Do 5pσ and 5fπ cross in NaHe¹²⁺?

An electron in ℝ³ has H = −½Δ − 11/r_A − 2/r_B in atomic units, with A and B fixed R apart. In ξ = (r_A+r_B)/R and η = (r_B−r_A)/R, the level 5pσ has axial angular momentum m = 0, 3 nodes in ξ and one node in η, and 5fπ has m = 1, one node in ξ and 2 nodes in η (the names are those of the united atom). Are their energies E(R) ever equal?

Bounds are rounded outwards (lower ones down, upper ones up). The column "apart by at least" and the percentage come from the printed bounds.

5pσ starts from charge 13's 5p as −169/50 − 3.966R². 4sσ and 5pσ never cross, so at large R they end at −121/32 (n = 4 on A) and −121/50 (n = 5 on A), 5pσ with parabolic numbers n₁ = 3, n₂ = 1. There it is about −121/50 − 2/R + 30/(11R²).
5fπ starts from charge 13's 5f as −169/50 − 0.1416R². 3pπ, 4dπ and 5fπ never cross, so at large R they end at −121/18 (n = 3 on A), −121/32 (n = 4 on A) and −121/50 (n = 5 on A), 5fπ with parabolic numbers n₁ = 1, n₂ = 2. There it is about −121/50 − 2/R − 15/(11R²).
These series put 5pσ lower at small R and 5fπ lower at large R.

With E = −2p²/R², 2r_Ar_B(H−E) is the sum of X = −∂(ξ²−1)∂ + m²/(ξ²−1) + p²(ξ²−1) − 13Rξ on ξ > 1 and Y = −∂(1−η²)∂ + m²/(1−η²) + p²(1−η²) − 9Rη on |η| < 1. 5pσ pairs X's fourth eigenvalue α with Y's second β, and 5fπ the second with the third. As α + β grows with p and vanishes at the level, a level is above a trial energy exactly when its α + β > 0 there. On Laguerre and Legendre series, X and Y are diagonal plus a sum of squares. Dropping the squares beyond a cut gives exact floors under α and β, and zeroing the coefficients beyond it gives ceilings.
At R = 0.3 and p = 0.392, 5pσ has α ≤ −2.60 and β ≤ 2.52, so α + β ≤ −0.08; 5fπ has α ≥ −12.04 and β ≥ 12.14, so α + β ≥ 0.1. So 5pσ < −2(0.392/0.3)² < 5fπ.
At R = 0.5 and p = 0.65, 5pσ has α ≥ −2.83 and β ≥ 2.90, so α + β ≥ 0.07; 5fπ has α ≤ −12.5 and β ≤ 12.4, so α + β ≤ −0.1. So 5fπ < −2(0.65/0.5)² < 5pσ.
Hence they cross between 0.3 and 0.5. At 0.5, cuts at N Laguerre and L Legendre terms give:
N | L | 5fπ | 5pσ | apart by at least | time
5 | 4 | [−3.51, −3.40] | [−4.80, −3.35] | overlap | 6 ms
6 | 4 | [−3.51, −3.40] | [−4.27, −3.35] | overlap | 6 ms
7 | 4 | [−3.51, −3.40] | [−3.87, −3.35] | overlap | 6 ms
8 | 4 | [−3.51, −3.40] | [−3.55, −3.35] | overlap | 7 ms
10 | 6 | [−3.4138, −3.4137] | [−3.3589, −3.3588] | 0.0548 | 7 ms

Bisecting [0.3, 0.5], with cuts that enclose each level to 1/30 of their difference before rounding:
R | 5pσ | 5fπ | lower | N, L (each the larger of the two levels')
0.4 | [−3.4087, −3.4086] | [−3.4022, −3.4021] | 5pσ | 11, 6
0.45 | [−3.385, −3.383] | [−3.408, −3.407] | 5fπ | 10, 6
0.42 | [−3.3989, −3.3988] | [−3.4044, −3.4043] | 5fπ | 10, 6
0.41 | [−3.40377, −3.40376] | [−3.40323, −3.40321] | 5pσ | 10, 7
0.415 | [−3.4014, −3.4013] | [−3.4038, −3.4037] | 5fπ | 10, 6
0.412 | [−3.40279, −3.40278] | [−3.40344, −3.40342] | 5fπ | 10, 7
0.411 | [−3.403274, −3.403273] | [−3.403329, −3.403327] | 5fπ | 10, 7
A crossing lies in [0.41, 0.411], a range of 0.24%. The product RE falls as R grows, by the virial theorem, so the energy there is between 0.411×(−3.4033)/0.41 ≥ −3.412 and 0.41×(−3.4037)/0.411 ≤ −3.395, using long cuts for 5pσ's floor at 0.411 and its ceiling at 0.41.

There, uncertified, 5pσ has kinetic energy 3.20, ⟨ξ⟩ = 4.06 and ⟨η⟩ = −0.12 in its eigenfunctions of X and Y, and 5fπ has 3.45, 6.50 and −0.06, so the slopes differ by 0.25/0.410 ≈ 0.61.

Since RE falls, on a stretch [x, y] the difference 5pσ − 5fπ is at least (y × 5pσ's floor at y − x × 5fπ's ceiling at x)/y:
on [0.932, 1], (0.932×3.46 − 1×3.17)/1 ≥ 0.0547;
on [0.874, 0.932], (0.874×3.45 − 0.932×3.19)/0.932 ≥ 0.0453;
on [0.824, 0.874], (0.824×3.45 − 0.874×3.21)/0.874 ≥ 0.0426;
on [0.781, 0.824], (0.781×3.44 − 0.824×3.23)/0.824 ≥ 0.0304;
on [0.744, 0.781], (0.744×3.44 − 0.781×3.24)/0.781 ≥ 0.0370;
on [0.712, 0.744], (0.712×3.44 − 0.744×3.26)/0.744 ≥ 0.0320;
on [0.684, 0.712], (0.684×3.43 − 0.712×3.27)/0.712 ≥ 0.0251;
on [0.5, 0.5052], (0.5×3.413 − 0.5052×3.357)/0.5052 ≥ 0.0208.
With 13 more such stretches, not shown, that excludes a crossing from 0.5 to 1.